14 bosons on Haldane's sphere at 2l = 12 with V₀ repulsion

N = 14 bosons share the 13 orbitals of one Landau level on a sphere, a finite shell with l = 6. That is the value 2l = N − 2 of the Moore–Read ν = 1 state. With n_m the number of pairs of angular momentum 2l − m (m even), and Haldane's pseudopotentials V_m as coefficients,
H = n₀.
Bound the ground-state energy E.

Bounds are rounded outwards (lower ones down, upper ones up), and the certificate's constant down. Gaps come from the printed numbers.

The 7 numbers n_m ≥ 0 sum to 91. Spread evenly over the pair states they give 25.00, the mean energy of all 9,657,700 states. The occupations 0400006000040 of the L_z orbitals give E ≤ 14.08. An unrestricted condensate (60 ms) gives E ≤ 15.70. The best vector in 194,668 occupation states (11 s) gives E ≤ 8.87. Gaps to the best upper bound are given as shares of the 16.13 gained below that mean.

Minimizing ⟨H⟩ over mean n_m, under conditions that every state obeys, bounds E from below. The rank-k density multipole has the square G_k = 14 + 2 Σ R_k(m) n_m ≥ 0, where the 6j symbol in R_k(m) = 13(−1)^m{6 6 12−m; 6 6 k} makes it a polynomial in x = (12 − m)(13 − m)/84 − 1: R₁ = x, R₂ = (84 x² + x − 28)/55.
The G_k with k ≤ 2 leave the bound at the trivial 0.
With G₁, …, G₃ alone, the minimum 5.85 has n₀ ≈ 5.85, n₂ ≈ 44.74, n₆ = 357/19 and n₈ = 735/34, where R₃ ≈ 0.393, −0.429, 0.455, 0.062 and G₁ = G₂ = G₃ = 0. Dually, with rounded multipliers, every V_m ≥ 0.1625 + 0.4735 R₁ + 0.4923 R₂ + 0.3109 R₃, and Σ R_k n_m ≥ −7, so E ≥ 91·0.1625 − 7·1.2767 ≥ 5.85.
With G₁, …, G₄ alone, the minimum 6.39 has n₀ ≈ 6.398, n₂ ≈ 42.78, n₆ ≈ 27.24, n₈ = 882/85 and n₁₂ = 4.2, where R₄ ≈ 0.208, −0.034, −0.267, −0.367, 1.000 and G₁ = G₂ = G₃ = G₄ = 0. Dually, again with rounded multipliers, every V_m ≥ 0.1724 + 0.4436 R₁ + 0.4909 R₂ + 0.3070 R₃ + 0.0871 R₄, so E ≥ 91·0.1724 − 7·1.3286 ≥ 6.38.
Each row gives the bound, and the multipole that its minimum violates most, both from unrounded n_m.
conditions | E ≥ | gap | worst multipole | time
G_k, k ≤ 2 | 0.00 | 55% | G₃ = −65 | <1 ms
G_k, k ≤ 3 | 5.85 | 19% | G₄ = −12 | <1 ms
G_k, k ≤ 4 | 6.39 | 15% | all ≥ 0 | <1 ms

A rounded certificate for the full linear program subtracts
0.222 G₁ + 0.245 G₂ + 0.153 G₃ + 0.044 G₄
from H, leaving the constant −9.2960 and pair energies ≥ 0.1716. So E ≥ 91·0.1716 − 9.2960 ≥ 6.31. The best trial state's excess of 2.56 over that sits, by unrounded values, in G₃ (35%), G₄ (27%), n₄ (21%) and G₂ (14%), with the other 3% in smaller terms. The unrounded certificate, which isn't printed, proves the stronger 6.39.

In all, 6.39 ≤ E ≤ 8.87, with the lower bound from the unrounded certificate.

The mean n_m at each optimum, and the structure factor from all the unrounded n_m (uncertified):
m | x | spread evenly | linear program | best trial
0 | 0.86 | 25.00 | 6.40 | 8.87
2 | 0.31 | 21.00 | 42.78 | 33.46
4 | −0.14 | 17.00 | 0 | 13.85
6 | −0.50 | 13.00 | 27.24 | 18.42
8 | −0.76 | 9.00 | 10.38 | 9.49
10 | −0.93 | 5.00 | 0 | 5.32
12 | −1.00 | 1.00 | 4.20 | 1.60
G_k/14 for k = 1, …, 12, linear program: 0, 0, 0, 0, 2.51, 5.17, 1.70, 1.59, 0.76, 3.19, 1.92, 2.04.
Best trial: 0.00, 0.10, 0.42, 1.10, 2.20, 3.07, 2.23, 1.81, 1.90, 2.27, 2.03, 2.08.

Adding ⟨H⟩ ≤ 8.87 and extremizing each quantity proves that every ground state has 28.95 ≤ ⟨n₂⟩ ≤ 44.73, 8.03 ≤ ⟨G₆⟩ ≤ 90.22 and G₁ ≤ 11.2. As L(L + 1) = 42 G₁, its angular momentum is L ≤ 21, out of a possible 84.